Onsager's lower bound for Ir²⁴⁺

Ir²⁴⁺ (iodine-like iridium) has 53 electrons and a fixed nucleus, with H = Σᵢ(−½∇ᵢ² − 77/rᵢ) + W (continuum, nonrelativistic, atomic units), where W sums 1/rᵢⱼ over 1378 pairs. Bound its lowest energy E by replacing W with a one-electron potential.

Bounds are rounded outwards (lower ones down, upper ones up). Gaps and percentages come from the printed numbers.

The Hartree–Fock determinant [Kr] 4d¹⁰ 4f⁷ ⁸S° gives E ≤ −16560. Its repulsion, 4882, is a spherical Hartree energy of 5180 less X = 298 for exchange and self-interaction. Dropping W leaves hydrogenic shells with 2, 8, 18 and 25 electrons, so E ≥ −77²(2/2 + 8/8 + 18/18 + 25/32) ≥ −22420.

Smear each electron into a unit cloud ∝ exp(−|x − xᵢ|²/s²). By Newton's theorem two clouds repel by at most 1/rᵢⱼ, and the 53 clouds minus any screening charge σ have positive Coulomb energy, a square that we drop. If σ is a sum of Gaussians with charges q and radii a,

W ≥ Σᵢu(rᵢ) − D,  u(r) = Σq erf(r/√(a² + s²))/r − 1/(√(2π)s),  D = ΣΣqq′/√(π(a² + a′²)).

The electrons are now independent, so E is at least the sum of the 53 lowest levels of −½∇² − 77/r + u, less D. One Gaussian, with q = 45, a = 0.18 and s = 0.053, makes u = 45 erf(r/√0.035209)/r − 1/(0.053√(2π)) and D = 45²/(0.18√(2π)) ≤ 4488.11. Sturm counts bound the levels from below, per electron: 1s² −2702.71, 2s² −494.91, 2p⁶ −490.31, 3s² −135.45, 3p⁶ −129.01, 3d¹⁰ −114.47, 4s² −61.13, 4p⁶ −57.99, 4d¹⁰ −51.42, 4f⁷ −41.18, so E ≥ −12799.42 − 4488.11 ≥ −17288.

Mean radii run from 0.020 to 0.45, so let each electron take, at each r, the allowed s that makes u largest. Each row refits the parameters (the first four rows start from the later ones), and its gap is measured from −16560.

Gaussians in σ | total charge | allowed widths | E ≥ | gap | gap/X | seconds
1 | 45 | 0.053 | −17288 | 728 | 2.44 | 0.7
4 | 53.12 | 0.045 | −17079 | 519 | 1.74 | 0.6
4 | 52.7 | 0.027, 0.083 | −16922 | 362 | 1.21 | 0.9
4 | 53.17 | 0.022, 0.05, 0.12 | −16880 | 320 | 1.07 | 1
1 | 43 | all | −17146 | 586 | 1.97 | 0.4
2 | 51.1 | all | −16870 | 310 | 1.04 | 0.6
3 | 52.5 | all | −16844 | 284 | 0.953 | 2
4 | 52.7 | all | −16842 | 282 | 0.946 | 2

Of the first row's gap, more Gaussians alone remove 29%, free widths alone 20%, and both 61%.

With the single width 0.045, (q, a) = (0.92, 0.045), (5.1, 0.06), (16.5, 0.13), (30.6, 0.37) gives D ≤ 4891.56 and, per electron, the lower bounds 1s² −2656.44, 2s² −471.72, 2p⁶ −461.60, 3s² −132.57, 3p⁶ −125.50, 3d¹⁰ −109.59, 4s² −51.73, 4p⁶ −48.51, 4d¹⁰ −41.98, 4f⁷ −33.23, so E ≥ −12186.89 − 4891.56 ≥ −17079.

The last row's (q, a) = (1.7, 0.019), (6, 0.054), (15.8, 0.14), (29.2, 0.37) gives D ≤ 5081.65 (the unrounded sum of self-energies near 60.7, 266, 711, 919 and cross terms near 201, 215, 151, 713, 529, 1316). At a few radii, with one term for each Gaussian and the smeared electron's self-energy last, adding the terms as rounded:

r | best s | u(r) | screened charge 77 − ru
0.01 | 0.013 | 78 + 121 + 127 + 89 − 31 = 384 | 73.2
0.02 | 0.015 | 64 + 116 + 126 + 89 − 27 = 368 | 69.6
0.05 | 0.025 | 33.2 + 91.8 + 120.4 + 88.3 − 16.0 = 317.7 | 61.1
0.1 | 0.039 | 17.0 + 58.0 + 105.8 + 86.5 − 10.2 = 257.1 | 51.3
0.2 | 0.066 | 8.5 + 30.0 + 73.7 + 80.0 − 6.0 = 186.2 | 39.8
0.5 | 0.15 | 3.40 + 12.00 + 31.58 + 53.93 − 2.66 = 98.25 | 27.9
1 | 0.38 | 1.70 + 6.00 + 15.79 + 28.98 − 1.05 = 51.42 | 25.6

Its lowest levels, beside those of the bare nucleus:

subshell | electrons | −77²/2n² | level ≥ | running sum
1s | 2 | −2965 | −2596.44 | −5192.88
2s | 2 | −741 | −458.19 | −6109.26
2p | 6 | −741 | −442.50 | −8764.26
3s | 2 | −329 | −128.81 | −9021.88
3p | 6 | −329 | −121.26 | −9749.44
3d | 10 | −329 | −106.91 | −10818.54
4s | 2 | −185 | −47.28 | −10913.10
4p | 6 | −185 | −43.94 | −11176.74
4d | 10 | −185 | −37.73 | −11554.04
4f | 7 | −185 | −29.43 | −11760.05

So E ≥ −11760.05 − 5081.65 ≥ −16842, and the gap of 282 is 1.7% of the upper bound's size and 5.8% of the repulsion. Deleting each Gaussian in turn, without refitting, costs 57, 325, 904 and 1011.

Evaluating each step in the determinant splits the gap (uncertified):

source | first row | last row
smearing | 315 | 123
square: clouds about their mean | 208 | 156
square: that mean minus σ | 176 | 1
the rest: orbital relaxation, mesh and rounding | 29 | 2

The hole energy, u minus the potential of σ, stands in for exchange. Per electron:

orbital | ⟨r⟩ | s there | exchange | hole energy | ratio
1s | 0.020 | 0.015 | −27.0 | −41.2 | 1.5
2s | 0.083 | 0.034 | −11.1 | −19.3 | 1.7
2p | 0.070 | 0.030 | −11.0 | −21.5 | 2.0
3s | 0.21 | 0.068 | −5.50 | −10.0 | 1.8
3p | 0.20 | 0.066 | −5.36 | −10.6 | 2.0
3d | 0.17 | 0.057 | −5.20 | −11.1 | 2.1
4s | 0.45 | 0.14 | −2.82 | −5.18 | 1.8
4p | 0.45 | 0.14 | −2.66 | −5.22 | 2.0
4d | 0.45 | 0.14 | −2.35 | −5.15 | 2.2
4f | 0.44 | 0.13 | −2.27 | −4.99 | 2.2

Summed over the determinant's electrons, hole energies overshoot exchange by 28, 79, 99 and 67 in shells n = 1, 2, 3 and 4. The gap is 10 times the 4f orbital's binding energy, 28.2, far too coarse for ionization energies.